Handy–Bessis bounds for the potential −2/r + 6r² + r⁶ (two dimensions, ℓ = 3)

A particle in two dimensions has H = p² + V(r), with V = −2/r + 6r² + r⁶ and ħ = 2m = 1. Its angular momentum is ℓ = 3. Bound the lowest level of this sector, E₀.

Bounds, including derived ones, are rounded outwards (lower ones down, upper ones up). Widths come from the printed numbers.

The reduced radial function u obeys −u″ + Uu = Eu, with U = 8.75r⁻² − 2r⁻¹ + 6r² + r⁶, and vanishes at the origin like r^(7/2). The lowest state has no node, so μₜ = ∫rᵗ Gu dr, with G = r^(7/2), are the moments of a positive measure. For a test function Gh, (H − E)Gh = GR with
  R = −h″ − 7r⁻¹h′ + (r⁶ + 6r² − 2r⁻¹ − E)h.
At E = E₀, ∫GRu dr = 0. Taking h = rᵗ gives
  μₜ₊₆ + 6μₜ₊₂ − Eμₜ − 2μₜ₋₁ − t(t + 6)μₜ₋₂ = 0
With μ₀ = 1, in terms of E, μ₁, μ₋₁, μ₂, μ₃, μ₄ and μ₅,
  μ₆ = E + 2μ₋₁ − 6μ₂
  μ₇ = 2 + Eμ₁ + 7μ₋₁ − 6μ₃
  μ₈ = 16 + 2μ₁ + Eμ₂ − 6μ₄
  μ₉ = 27μ₁ + 2μ₂ + Eμ₃ − 6μ₅

Their Hankel matrix must be positive, also when weighted by r⁻¹. For instance,
  μ₄μ₆ − μ₅² = Eμ₄ − 6μ₂μ₄ + 2μ₄μ₋₁ − μ₅² ≥ 0
  μ₅μ₇ − μ₆² = −E² + 12Eμ₂ + 2μ₅ − 4Eμ₋₁ + Eμ₁μ₅ − 36μ₂² + 24μ₂μ₋₁ − 6μ₃μ₅ + 7μ₅μ₋₁ − 4μ₋₁² ≥ 0
Where that fails, some h has R > 0, which the integral above forbids at E₀. At E = 16.5,
  h = r² − 3.3r + 2.85
  h′ = 2r − 3.3
  h″ = 2
  R = r⁸ − 3.3r⁷ + 2.85r⁶ + 6r⁴ − 19.8r³ + 0.6r² + 52.45r − 56.425 + 17.4r⁻¹
R is positive for r > 0, with minimum 0.16 at r ≈ 0.746. As h > 0 too, the local energy E + R/h exceeds E, and E₀ > 16.5 (Barta).
At E = 30,
  h = r⁴ − 5r³ + 7r² + 0.2r − 4.34
  h′ = 4r³ − 15r² + 14r + 0.2
  h″ = 12r² − 30r + 14
  R = r¹⁰ − 5r⁹ + 7r⁸ + 0.2r⁷ + 1.66r⁶ − 30r⁵ + 12r⁴ + 149.2r³ − 266.04r² + 115r + 17.8 + 7.28r⁻¹
R is positive for r > 0, with minimum 0.15 at r ≈ 1.45. Here h changes sign at r ≈ 1.65. Kept only where h < 0, so that hR < 0, the test function is a trial state of energy below E, so E₀ < 30.
The table has the best bounds found as more moments are used, each with an exactly checked h. Diagonalization guides the search for E. The interval's width is relative to the first excitation energy in this sector, E₁ − E₀ ≈ 16.7.

moments up to | matrix size | E₀ | width | seconds
r⁶ | 4 | none | — | 0.01
r⁸ | 5 | ≥ 16.9 | — | 0.02
r¹⁰ | 6 | [20.3, 27.3] | 0.42 | 0.03
r¹² | 7 | [21.03, 21.54] | 0.031 | 0.04
r¹⁴ | 8 | [21.411, 21.49] | 0.0047 | 0.05
r¹⁶ | 9 | [21.4169, 21.4239] | 4.2×10⁻⁴ | 0.06
r²⁰ | 11 | [21.42109, 21.42147] | 2.3×10⁻⁵ | 0.09
r²⁴ | 13 | [21.4212382, 21.421251] | 7.7×10⁻⁷ | 0.1
r²⁸ | 15 | [21.4212413, 21.4212419] | 3.6×10⁻⁸ | 0.2

With moments up to r¹²: without the matrix weighted by r⁻¹, only E₀ ≥ 11.3 is found. Any positive factor may multiply both the measure and the test function, which changes the recursion. With moments up to r¹², and factors scaled to the diagonalized state's size:

factor | E₀ | width
exp(−1.6r) | [21.33, 21.82] | 0.029
exp(−4r) | [21.14, 21.67] | 0.032
exp(−10r) | [20.8, 24.8] | 0.24
exp(−0.7r²) | [21.382, 21.468] | 0.0051
exp(−2r²) | [21.389, 21.462] | 0.0044
exp(−5r²) | [−63.7, 25.6] | 5.3

With the factor exp(−2r²),
  R = −h″ + (8r − 7r⁻¹)h′ + (r⁶ − 10r² + 32 − 2r⁻¹ − E)h
  μₜ₊₆ − 10μₜ₊₂ + [8(t + 4) − E]μₜ − 2μₜ₋₁ − t(t + 6)μₜ₋₂ = 0
At E = 21,
  h = r⁴ − 10r³ + 30r² − 20r + 21.3
  h′ = 4r³ − 30r² + 60r − 20
  h″ = 12r² − 60r + 60
  R = r¹⁰ − 10r⁹ + 30r⁸ − 20r⁷ + 11.3r⁶ + 100r⁵ − 257r⁴ − 152r³ + 577r² − 170r − 205.7 + 97.4r⁻¹
R is positive for r > 0, with minimum 0.61 at r ≈ 1.14. Also h > 0, so E₀ > 21.
At E = 21.5,
  h = r⁴ − 3r³ + 2.94r² − 1.7r − 0.707
  h′ = 4r³ − 9r² + 5.88r − 1.7
  h″ = 12r² − 18r + 5.88
  R = r¹⁰ − 3r⁹ + 2.94r⁸ − 1.7r⁷ − 10.707r⁶ + 30r⁵ + 13.1r⁴ − 88.5r³ + 50.98r² + 43.67r − 51.0635 + 13.314r⁻¹
R is positive for r > 0, with minimum 0.0049 at r ≈ 1.12. Here h changes sign at r ≈ 2.05, so E₀ < 21.5.

moments up to | E₀ with this factor | width | seconds
r⁶ | none | — | 0.01
r⁸ | [20.7, 23.8] | 0.19 | 0.03
r¹⁰ | [21.07, 21.49] | 0.025 | 0.03
r¹² | [21.389, 21.462] | 0.0044 | 0.04
r¹⁴ | [21.4187, 21.431] | 7.4×10⁻⁴ | 0.04
r¹⁶ | [21.4196, 21.42151] | 1.1×10⁻⁴ | 0.06
r²⁰ | [21.421228, 21.421280] | 3.1×10⁻⁶ | 0.09
r²⁴ | [21.4212410, 21.4212425] | 9.0×10⁻⁸ | 0.1

Together, these bounds put E₀ in [21.4212413, 21.4212419].

Let E* be the lowest level for ℓ = 4. With test functions r^(9/2) exp(−2r²) h,
  R = −h″ + (8r − 9r⁻¹)h′ + (r⁶ − 10r² + 40 − 2r⁻¹ − E)h
  μₜ₊₆ − 10μₜ₊₂ + [8(t + 5) − E]μₜ − 2μₜ₋₁ − t(t + 8)μₜ₋₂ = 0
  μ₆ = −40 + E + 2μ₋₁ + 10μ₂
  μ₇ = 2 − 48μ₁ + Eμ₁ + 9μ₋₁ + 10μ₃
  μ₈ = 20 + 2μ₁ − 56μ₂ + Eμ₂ + 10μ₄
At E = 28,
  h = r⁴ − 8r³ + 20r² − 13r + 12.7
  h′ = 4r³ − 24r² + 40r − 13
  h″ = 12r² − 48r + 40
  R = r¹⁰ − 8r⁹ + 20r⁸ − 13r⁷ + 2.7r⁶ + 80r⁵ − 156r⁴ − 160r³ + 401r² − 36r − 221.6 + 91.6r⁻¹
R is positive for r > 0, with minimum 0.39 at r ≈ 1.17. Also h > 0, so E* > 28.
At E = 28.76,
  h = r⁴ − 2.6r³ + 2r² − 1.1r − 1.3
  h′ = 4r³ − 7.8r² + 4r − 1.1
  h″ = 12r² − 15.6r + 4
  R = r¹⁰ − 2.6r⁹ + 2r⁸ − 1.1r⁷ − 11.3r⁶ + 26r⁵ + 23.24r⁴ − 82.624r³ + 24.68r² + 60.636r − 52.412 + 12.5r⁻¹
R is positive for r > 0, with minimum 0.013 at r ≈ 1.04. Here h changes sign at r ≈ 2.04, so E* < 28.76.
Moments up to r²⁴ put E* in [28.6605288, 28.6605305], and E* − E₀ in [7.2392869, 7.2392892].